Delsarte–Yudin and Cohn–Woo three-point bounds for 40 axes on ℝP⁴ with the frame potential (1 − r²)⁵

N = 40 undirected axes in ℝ⁵ act as classical particles. Two at an angle θ have the distance r = sin θ. The energy E sums (1 − r²)⁵ over all 780 pairs, and E₀ is its minimum.

Bounds are rounded outwards (lower ones down, upper ones up). The percentages that pairs and triples leave or close come from the printed bounds.

With t = cos²θ, a pair has f(t) = t⁵. The zonal polynomials of ℝP⁴ are P₁ = (5t − 1)/4, P₂ = (21t² − 14t + 1)/8, P₃ = (429t³ − 495t² + 135t − 5)/64, P₄ = (2431t⁴ − 4004t³ + 2002t² − 308t + 7)/128, … By the addition theorem, each structure factor S_k = 1 + (1/20) Σ_pairs P_k(t) is a sum of squares. For h = Σ c_k P_k,
E = 800 c₀ − 20 h(1) + Σ_pairs (f − h) + 20 Σ_(k≥1) c_k S_k,
so E₀ ≥ 800 c₀ − 20 h(1) if h ≤ f and c₁, c₂, … ≥ 0.

Where should h touch f? The uniform moments are ⟨t^j⟩ = 1/5, 3/35, 1/21, 1/33, … If S₁ to S_m vanished, a particle's 39 partners would have Σ t^j = 40⟨t^j⟩ − 1 = 7, 17/7, 19/21, 7/33, … up to j = m. Rule m, the Gauss or Radau quadrature for these sums, puts w partners at each root t of a polynomial. As f's derivatives are nonnegative, its Hermite interpolant there is an h ≤ f. Each has c_k ≥ 0, and proves E₀ ≥ 20 Σ w f. The last column is the rule's own 1 + Σ w P_(m+1)(t), which no real configuration can make negative. All entries are calculated from the unrounded t and w.
m | polynomial | t (w) | f(t) | lower bound | S_(m+1)
1 | 39t − 7 | 7/39 (39) | 0.0001863 | 0.14 | −3.1
2 | t(49t − 17) | 0 (18.82), 0.347 (20.18) | 0, 0.005026 | 2.028 | −0.42
3 | 105t² − 42t + 1 | 0.025 (21.79), 0.375 (17.21) | 1.063×10⁻⁸, 0.007374 | 2.537 | 2.4
At m = 4, the rule has a root outside (0, 1). Rule 3 has S₅ = 0.94, S₆ = −0.067, S₇ = 1.9, S₈ = 0.81, S₉ = 0.97. Imposing S_k ≥ 0 up to k = 16 gives 2.544.

For an explicit h of degree 3, round the nodes to 0.03, 0.03, 0.37, 0.37 (doubled where h is tangent). Calculated unrounded and shown to 6 decimals (or to one digit where that would give 0), f's divided differences are
order 0: 2×10⁻⁸, 2×10⁻⁸, 0.006934, 0.006934
order 1: 0.000004, 0.020395, 0.093708
order 2: 0.059974, 0.215626
order 3: 0.4578
h = 2×10⁻⁸ + 0.000004(t − 0.03) + 0.059974(t − 0.03)² + 0.4578(t − 0.03)²(t − 0.37)
= −0.000099 + 0.006981t − 0.13688t² + 0.4578t³
= 0.011365 + 0.099055 P₁ + 0.149086 P₂ + 0.068297 P₃.
Here f − h = (t − 0.03)²(t − 0.37)² f⁽⁴⁾(ξ)/24 ≥ 0, h(1) = 0.3278 and E₀ ≥ 2.53.

Could real particles follow rule 3? Call its shells A, B. The polynomials ℓ_a = Σ ℓ_ak P_k that are 1 on shell a and 0 on the others are 0.5 − 2.2913 P₁, 0.5 + 2.2913 P₁. Sums of their products would be uniform averages, so a pair in shell c, at t, would carry 40 Σ ℓ_ak ℓ_bk P_k(t)/n_k − ℓ_a(1)δ_bc − ℓ_b(1)δ_ac triangles with the other sides a and b, where n_k = 1, 14 counts harmonics. The table uses the unrounded t and ℓ.
ab on c | Gram determinant (best signs) | count
AA on A | 0.932 | 10.309
AB on A | 0.606 | 10.482
BB on A | 0.345 | 6.727
AA on B | 0.606 | 13.273
AB on B | 0.345 | 8.518
BB on B | 0.335 | 7.691
The counts aren't all integers.

For three distinct particles x, y, z let u = x·y, v = x·z, p = y·z − uv and q = (1 − u²)(1 − v²). The zonal polynomials of the azimuths about x become Q₀ = 1, Q₁ = p, Q₂ = (4p² − q)/3, Q₃ = 2p³ − pq, Q₄ = (16p⁴ − 12p²q + q²)/5, Q₅ = (16p⁵ − 16p³q + 3pq²)/3, … Averaged over triples, for i, j of the parity of k, M_k[i, j] = 38⟨u^i v^j Q_k⟩ + ⟨u^(i+j) (1 − u²)^k⟩ is positive semidefinite, by the same addition theorem, and the Gram determinant requires q ≥ p². A semidefinite program adds this up to total degree D, and interval arithmetic verifies its bound.
D | moments | nearest shells t (w) with w > 0.06, uncertified | lower bound | seconds
12 | 33 | 0 (3.6), 0.03 (18.3), 0.38 (17.1) | no gain | 0.5
16 | 63 | 0.03 (22), 0.38 (17) | 2.564 | 0.7
20 | 107 | 0.01 (13.4), 0.06 (8.8), 0.38 (16.8) | 2.589 | 5.8
24 | 168 | 0.003 (6.4), 0.03 (12.8), 0.12 (3), 0.38 (16.7) | 2.599 | 30

The best of 1000 numerical descents has, numerically, 4 kinds of site (16 + 8 + 8 + 8), with t from 0 to 0.524. Its verified energy gives 2.599 ≤ E₀ ≤ 2.751. Pairs alone leave 7.5% of the upper bound. Triples close 0% of that at D = 12, 9.7% at D = 16, 21.7% at D = 20 and 26.6% at D = 24, leaving 5.5%.

At D = 20 the gain over pairs (uncertified) falls to 74% without M₁, 66% without M₂, 64% without M₃ and 92% without M₄. It stays above 95% without any one of q ≥ p², M₀ and M₅. These tests don't cover the other constraints. At D = 24, S₁ to S₇ are 0.00011, 0, 0.00079, 2.5, 0.74, 0.29, 1.5 in the relaxed optimum (where 0 means under 10⁻⁴) and 0.0024, 0.00046, 0.040, 2.4, 0.62, 0.55, 1.3 in the trial. On the trial, the certificate's slack comes from penalized triangles (35%), M₂ (20%), M₃ (18%), M₄ (14%) and smaller terms (13%).